How a potential on H polarizes the rest of arsine

Arsine, AsH₃, has three equal bonds from As, spaced evenly about the z axis at the polar angle ∠HAsz, one of them in the yz plane. It has As–H = 1.53 Å and ∠HAsz = 56°. Ĥ is the Coulomb Hamiltonian of 8 electrons (28 more are frozen) in 7 orbitals: 7a₁² 5e⁴ 8a₁² of Hartree–Fock (RHF) in cc-pVDZ, and the 3 virtual combinations closest to the STO-3G space. Its rounded integrals define a finite-basis problem, not the continuum one. Energies are in Eh, with totals counted from E(RHF) = −2235.898 Eh. The Fock levels are 7a₁ −0.829 (68% on As), 5e −0.491 (57% on H), 8a₁ −0.381 (84% on As), 6e 0.324 (57% on As) and 9a₁ 0.477 (52% on H). Percentages are uncertified weights of orbitals on sets of like atoms and, below, of vectors in excitations i → a of the RHF determinant (only the largest are listed).

ψ is the lowest of 260 ¹A′ states (in Cs), with energy E₀. Let O_b be the number of valence electrons on atom b, in Löwdin-orthogonalized projections of the valence STO-3G functions. Adding −εO_a to Ĥ, where a is one of the H atoms, changes ⟨O_b⟩ by εR_b to first order. Bound R_b, first when b is one of the H atoms, 2 bonds away. Bounds are rounded outwards. Widths are taken from the printed bounds; other table entries, intermediate steps and diagnostics use unrounded values.

As an exception, the self-response's ratio to the uncoupled one comes from the printed numbers. Its range is rounded outwards.

R_b = 2⟨f|K⁻¹|g⟩, where K = Ĥ − E₀, and f and g are the parts of O_aψ and O_bψ orthogonal to ψ. An untimed diagonalization, then verified, supplies ψ and the gap in K ⪰ Δ for each symmetry in which f has a part:
symmetry | states | lowest state | Δ | f consists of | ‖f‖ | ‖g‖ | ⟨f, g⟩
¹A′ | 259 | 84% 8a₁ → 6e | 0.422 | 51% 5e → 6e and 15% 7a₁ → 9a₁ | 0.4354 | 0.6247 | −0.0111
¹A″ | 230 | 84% 8a₁ → 6e | 0.422 | 38% 5e → 9a₁ and 31% 5e → 6e | 0.4479 | 0 | 0

For any x and y, with residuals r = f − Kx and s = g − Ky, J = ⟨f, y⟩ + ⟨x, s⟩ is off by ⟨r|K⁻¹|s⟩. As ‖2K⁻¹ − 1/Δ‖ ≤ 1/Δ, R_b lies in 2J + (⟨r, s⟩ ± ‖r‖‖s‖)/Δ, summed over symmetries (Barnsley–Robinson). With x = y = 0 this is (−0.01107 ± 0.4354×0.6247)/0.422 ≈ [−0.68, 0.62]. Taking x = f/ω, with f's mean excitation energy ω = 0.712 and 0.676, and y likewise, gives −0.0602 + (0.003904 ± 0.09240×0.1183)/0.422 ≈ [−0.077, −0.025]. Later rows make J stationary in larger spaces: the span of O_cψ over all atoms c, or excitations of the determinant. Widths are relative to the uncertified R_b = −0.0548.
x and y | dimension | ms | 2J | centre shift | ± | R_b | relative width | R_a
x = y = 0 | 0 | 0.9 | 0 | −0.026 | 0.645 | [−0.68, 0.62] | 2370% | [0.00, 1.85]
x ∝ f, y ∝ g | 2 | 1 | −0.0602 | 0.0093 | 0.0259 | [−0.077, −0.025] | 95% | [1.126, 1.191]
span of all O_cψ | 3 | 2 | −0.0602 | 0.0074 | 0.0243 | [−0.078, −0.028] | 91% | [1.126, 1.189]
singles | 12 | 2 | −0.06 | 0.011 | 0.142 | [−0.20, 0.10] | 547% | [1.06, 1.46]
up to doubles | 90 | 2 | −0.06 | 0.013 | 0.128 | [−0.18, 0.09] | 493% | [1.07, 1.43]
up to triples | 254 | 3 | −0.05514 | 0.00101 | 0.00437 | [−0.0585, −0.0497] | 16% | [1.156, 1.169]
up to quadruples | 419 | 4 | −0.05502 | 0.00075 | 0.00257 | [−0.0569, −0.0517] | 9.5% | [1.1576, 1.1643]
up to quintuples | 479 | 5 | −0.0548247 | 0.0000087 | 0.0000254 | [−0.054842, −0.054790] | 0.095% | [1.158593, 1.158657]

Pooling the symmetries, with one gap and total norms, would make the doubles' interval 1.4 times as wide. The 3 vectors made from the correlated ψ give an interval 5.4 times narrower than the 90 excitations of the determinant.

For all atoms, beside the uncertified sum over uncoupled RHF orbitals:
b | bonds from H | ⟨f, g⟩ | uncoupled | x ∝ f, y ∝ g | span of all O_cψ | up to quintuples | first of all the trial spaces to fix the sign
H | 0 | 0.3902 | 1.100 | [1.126, 1.191] | [1.126, 1.189] | [1.158593, 1.158657] | x ∝ f, y ∝ g
As | 1 | −0.3681 | −1.101 | [−1.11, −1.00] | [−1.11, −1.00] | [−1.04905, −1.04893] | x ∝ f, y ∝ g
H (×2) | 2 | −0.0111 | 0.001 | [−0.085, −0.020] | [−0.084, −0.021] | [−0.054848, −0.054784] | x ∝ f, y ∝ g

Alternation of the sign with the number of bonds provably fails at the H 2 bonds away. By the best bounds on R_a, the self-response is 1.05 to 1.06 times the uncoupled one.